LiH³⁺ along a magnetic field of 1.2e9 T

Nuclei of charges 3 and 1 are fixed on the z axis at −0.25 and 0.25, at distances r₁ and r₂ from the electron. In atomic units the nonrelativistic electron has H = ½(p + A)² − 2500 − 3/r₁ − 1/r₂, with A = 2500(−y, x, 0), so B = 5000, and the lowest Landau level is at 0. In the 3D continuum, enclose E, the second level with L_z = −2.

Bounds, including those on constants and percentages, are rounded outwards (lower ones down, upper ones up), as are the least and greatest depths. Gaps and percentages come from the printed numbers.

The Landau level n costs 5000n. Let Vₙ(z) be the attraction's element between levels 0 and n. A unit charge at the origin has V₀ = 50·[(3 − 4ζ² + 4ζ⁴)g + 6ζ − 4ζ³]/8, with ζ = 50·|z| and g = √π exp(ζ²) erfc ζ. That peaks at (3/8)√(2500π) ≤ 33.3, where (Vₙ/V₀)² = 1/12, 3/128 and 5/512 for n = 1, 2, 3, and falls as 1/|z| − 0.0006/|z|³. On n ≥ 1, a computed matrix norm gives 1/r ≤ 0.53n√B, so the attraction uses at most 4·0.53/√5000 ≤ 0.03 of those levels' cost. Completing the square on them puts E between the second levels of the 1D wells V₀ (of all the nuclei) and
  W = V₀ + Y/0.97,  Y = Σ Vₙχₙ over all n ≥ 1.
Freezing z gives χₙ = Vₙ/(5000n), and Schur's test allows the smoothed χₙ = (5000n + ½p_z²)⁻¹Vₙ. The table's Y is summed from unrounded Vₙ.
z | axial attraction | V₀ | V₁ | V₂ | frozen Y | smoothed Y
−0.25 | ∞ | 102 | 28.8 | 15 | 0.20 | 0.16
0 | 16.0 | 15.8 | 0.0854 | 0.0011 | 1.5e-6 | 1.5e-6
0.25 | ∞ | 39.2 | 9.60 | 5.1 | 0.022 | 0.018
0.2575 | 139 | 37.8 | 8.50 | 4.2 | 0.017 | 0.015
0.265 | 72.5 | 34.7 | 6.47 | 2.7 | 0.0093 | 0.0090
0.28 | 39.0 | 28.3 | 3.31 | 0.96 | 0.0023 | 0.0026
0.31 | 22.0 | 19.9 | 0.967 | 0.14 | 1.9e-4 | 2.3e-4
0.4 | 11.3 | 11.1 | 0.0965 | 0.0032 | 1.9e-6 | 2.0e-6
0.85 | 4.39 | 4.39 | 0.00237 | 4.3e-6 | 1.1e-9 | 1.1e-9

The nodes of u″ = −q²u, q² = 2(depth + ε), count the levels below ε. Take ε = −20 with the frozen W's greatest depth in each step, and ε = −7.8 with V₀'s least. Start from u′/u = 0.447 and 3.95, for the depths 19.9 and 0 further left, and carry q and u′/u unrounded.
z | greatest | q | final u′/u | least | q | final u′/u
−0.41 to −0.31 | 45.5 | 7.14 | −5.45 | 19.8 | 4.90 | 0.935
−0.31 to −0.26 | 95.1 | 12.3 | −20.5 | 45.3 | 8.66 | −2.92
−0.26 to −0.1 | 102 | 12.8 | 1.04 (after a node) | 22.2 | 5.37 | −24.8
−0.1 to 0.05 | 22.4 | 2.19 | 0.253 | 14.8 | 3.74 | 8.58 (after a node)
0.05 to 0.16 | 17.7 | 2.14i | 0.730 | 14.7 | 3.71 | 3.49
0.16 to 0.2 | 23.4 | 2.61 | 0.444 | 17.6 | 4.43 | 2.36
0.2 to 0.22 | 29.1 | 4.27 | 0.0786 | 23.2 | 5.55 | 1.66
0.22 to 0.25 | 39.3 | 6.21 | −1.09 | 28.9 | 6.50 | 0.363
0.25 to 0.27 | 39.3 | 6.21 | −1.91 | 32.4 | 7.01 | −0.623
0.27 to 0.29 | 32.5 | 5.00 | −2.51 | 24.8 | 5.83 | −1.32
0.29 to 0.33 | 24.9 | 3.13 | −3.22 | 16.6 | 4.20 | −2.15
0.33 to 0.38 | 16.7 | 2.57i | −3.45 | 12.1 | 2.93 | −2.89
0.38 to 0.48 | 12.3 | 3.92i | −2.95 | 8.39 | 1.09 | −4.25
Beyond 0.48 the depths 8.42 and 0 add a node if u′/u < −4.81 and −3.95. With 1 and 2 nodes, −20 ≤ E ≤ −7.8.

With fine steps, and χ₁ to χ_N smoothed and used in the trial f(z)(|0⟩ + Σχₙ|n⟩):
N | lower | upper | gap/binding | seconds
0 | −13.2389 | −13.2353 | 0.027% | 0.6
1 | −13.2388 | −13.2373 | 0.011% | 0.6
3 | −13.2387 | −13.2376 | 0.0083% | 0.6
10 | −13.2387 | −13.2376 | 0.0083% | 0.6
Relative gaps use the electron's binding energy at the best upper bound, 13.2376, or about 360 eV. The adiabatic approximation, which keeps V₀ alone, has its level between −13.2364 and −13.2353. So the fine steps account for a gap of at most 0.0084%, and that approximation misses between 0.0090% and 0.026% of the binding.

The adiabatic state has ⟨V₀⟩ ≈ 19.5, ⟨z⟩ ≈ 0.22 and √⟨z²⟩ ≈ 0.325 (uncertified), and rms distance from the axis √(6/5000) ≈ 0.0346.

At spacing R the nuclei repel with 3/R:
R | E from | to | total from | to
0.125 | −8.747 | −8.745 | 15.253 | 15.255
0.25 | −11.670 | −11.667 | 0.330 | 0.333
0.375 | −13.201 | −13.199 | −5.201 | −5.199
0.5 | −13.239 | −13.237 | −7.239 | −7.237
0.75 | −12.097 | −12.095 | −8.097 | −8.095
1 | −11.055 | −11.053 | −8.055 | −8.053
2 | −9.361 | −9.359 | −7.861 | −7.859
So the total has a local minimum between R = 0.5 and 1. A lone Li²⁺ with L_z = −2 has its lowest level between −35.721 and −35.717, below every total here.